Moment hierarchy for a compass-type model on the Shastry–Sutherland lattice, K = (−1, −1)

Spins 1/2 with Pauli matrices σ = (X, Y, Z) sit on the infinite Shastry–Sutherland lattice (a square lattice with orthogonal diagonal dimers, equivalent to the tiling 3².4.3.4). Its 2D cell has four sites (A1 to A4), and A2(−1,0) is A2 shifted by (−1,0) cells. Each cell's ten bonds form two symmetry classes:
class 1, K₁ = −1: x-bonds A1–A2, A1–A2(−1,0), A3–A4, A3–A4(−1,0); y-bonds A1–A3, A1–A3(0,1), A2–A4, A2–A4(0,1) (making a connected net)
class 2, K₂ = −1: z-bonds A1–A4(−1,1), A2–A3 (making dimers)
H = Σ K σᵞᵢσᵞⱼ counts each bond once. Here γ is the bond's own axis. Bound the ground-state energy per site, e.

Bounds and proved ranges are rounded outwards (lower ends down, upper ends up), and a tiny safety margin can shift even round values. Gaps and percentages come from the printed numbers.

Let k₁, k₂ be the means of ⟨σᵞσᵞ⟩ over each class. Then e = −2k₁ − 0.5 k₂. A symmetry that permutes the bonds' axes permutes X, Y and Z with them, by a rotation that includes time reversal if the permutation is odd. Squares give a first bound. Products are symmetrized, so that anticommuting strings cancel, and a string outside H is bounded by ±1.
Call A1 site 0 and A2, A2(−1,0), A3, A3(0,1), A4(−1,1) sites 1 to 5, with T₁ = X₀X₁+X₀X₂+Y₀Y₃+Y₀Y₄ and T₂ = Z₀Z₅. For V = −3 + T₁ + T₂,
  0 ≤ V² = 9 − 6T₁ − 6T₂ + T₁² + 2T₁T₂ + T₂².
On average T₁ = 4k₁, T₂ = k₂, T₁² ≤ 8, T₁T₂ = 0 and T₂² = 1, so −24k₁ − 6k₂ ≥ −18.
Multiplying by 1/12 gives e ≥ −1.5000.

Any state bounds e from above. These repeat a unit along the given cell vectors, perhaps with commuting or disjoint gates on top, so that interval arithmetic can evaluate them on the infinite lattice.
optimized unit | repeated by | e ≤
four unentangled spins | (1,0) (0,1) | −1 + 10⁻⁶
four spins with 10 commuting gates exp(−iθSᶻSᶻ), one a bond, in local axes | (1,0) (0,1) | −1.1763
one 16-site cluster | (2,−2) (1,1) | −1.1423
one 16-site cluster joined by three 4-site gates | (2,0) (0,2) | −1.1877

The matrix ⟨P†Q⟩ over any list of operators is positive semidefinite in every state. A ground state averaged over symmetries keeps its energy, so entries can be equated under translations and 8 point operations, and many vanish or coincide by spin symmetries and time reversal. Optimizing over the remaining entries, or moments, is a semidefinite program, whose dual certificate is verified in interval arithmetic. The list is centred on A1, with 1 included, and reach is the sum of an operator's sites' distances from the centre, in bonds. For example, with A1, A2, A3, A4(−1,1) as sites 0 to 3, the matrix's real part includes
P \ Q | X₀ | X₁ | iY₀Z₃ | iZ₀Y₂
X₀ | 1 | k₁ | −k₂ | k₁
X₁ | k₁ | 1 | 0 | 0
iY₀Z₃ | −k₂ | 0 | 1 | 0
iZ₀Y₂ | k₁ | 0 | 0 | 1

rung | operators added (how many) | moments | e ≥ | relative gap to −1.1877 | uncertified k₁, k₂ | seconds
1 | X, Y, Z to reach 1 (18); H's own bond strings to reach 1 (5) | 4 | −1.5001 | 26% | 0.67, 0.33 | <0.1
2 | X, Y, Z to reach 4 (162); H's own bond strings to reach 5 (54) | 167 | −1.5001 | 26% | 0.67, 0.33 | 0.1
3 | other Pauli strings on bonds to reach 3 (176) | 354 | −1.3021 | 9.6% | 0.58, 0.30 | 0.2
4 | products of spins two steps apart to reach 2 (162) | 762 | −1.2861 | 8.3% | 0.57, 0.30 | 0.4
5 | three-spin products to reach 2 (270) | 1381 | −1.2767 | 7.5% | 0.57, 0.28 | 1
6 | H's own bond strings to reach 9 (156); other Pauli strings on bonds to reach 4 (248); three-spin products to reach 4 (1134) | 6993 | −1.2618 | 6.2% | 0.56, 0.27 | 76
Three-spin products live on connected triples.

Starting from rung 5's −1.2767, each group of operators is either dropped or extended by one shell, and the extensions' gains were used to choose rung 6:
operators | e ≥ if dropped | next reach (how many) | moments | e ≥ if extended
X, Y, Z | −1.2894 | 5 (243) | 1990 | −1.2739
H's own bond strings | −1.2825 | 6 (66) | 1433 | −1.2758
other Pauli strings on bonds | −1.2894 | 4 (248) | 1603 | −1.2741
products of spins two steps apart | −1.2895 | 3 (324) | 1903 | −1.2741
three-spin products | −1.2861 | 3 (675) | 1884 | −1.2698
Of the extensions that were run, that of three-spin products gains most, 0.0069 or 7.8% of that rung's gap.

Rung 6 raises the −1.5000 worked out above to −1.2618, with a separate certificate that isn't printed. So −1.2618 ≤ e ≤ −1.1877, which is 0.1877 to 0.2618 below the unentangled state's −1. Diagonalizing 16 sites with periods (2,0) (0,2) gives an uncertified −1.2435. Minimizing and maximizing a mean under rung 5 and e ≤ −1.1877 bounds it too.
symmetry-averaged mean | rung 6, uncertified | best trial state | proved range
k₁ | 0.564 | 0.536 | 0.449 to 0.603
k₂ | 0.267 | 0.233 | −0.034 to 0.579

At other values of K₂, rung 5 and a state with commuting gates, its repeating unit and angles chosen afresh for each row, give these bounds, beside the rung's uncertified means:
K₂ | e ≥ | e ≤ | relative gap | k₁ | k₂
−1.75 | −1.4170 | −1.2904 | 9.8% | 0.50 | 0.47
−1.5 | −1.3622 | −1.2454 | 9.4% | 0.53 | 0.41
−1.25 | −1.3154 | −1.2074 | 8.9% | 0.55 | 0.34
−0.75 | −1.2461 | −1.1521 | 8.2% | 0.58 | 0.21
−0.5 | −1.2237 | −1.1349 | 7.8% | 0.59 | 0.14
0 | −1.2053 | −1.1211 | 7.5% | 0.60 | 0.00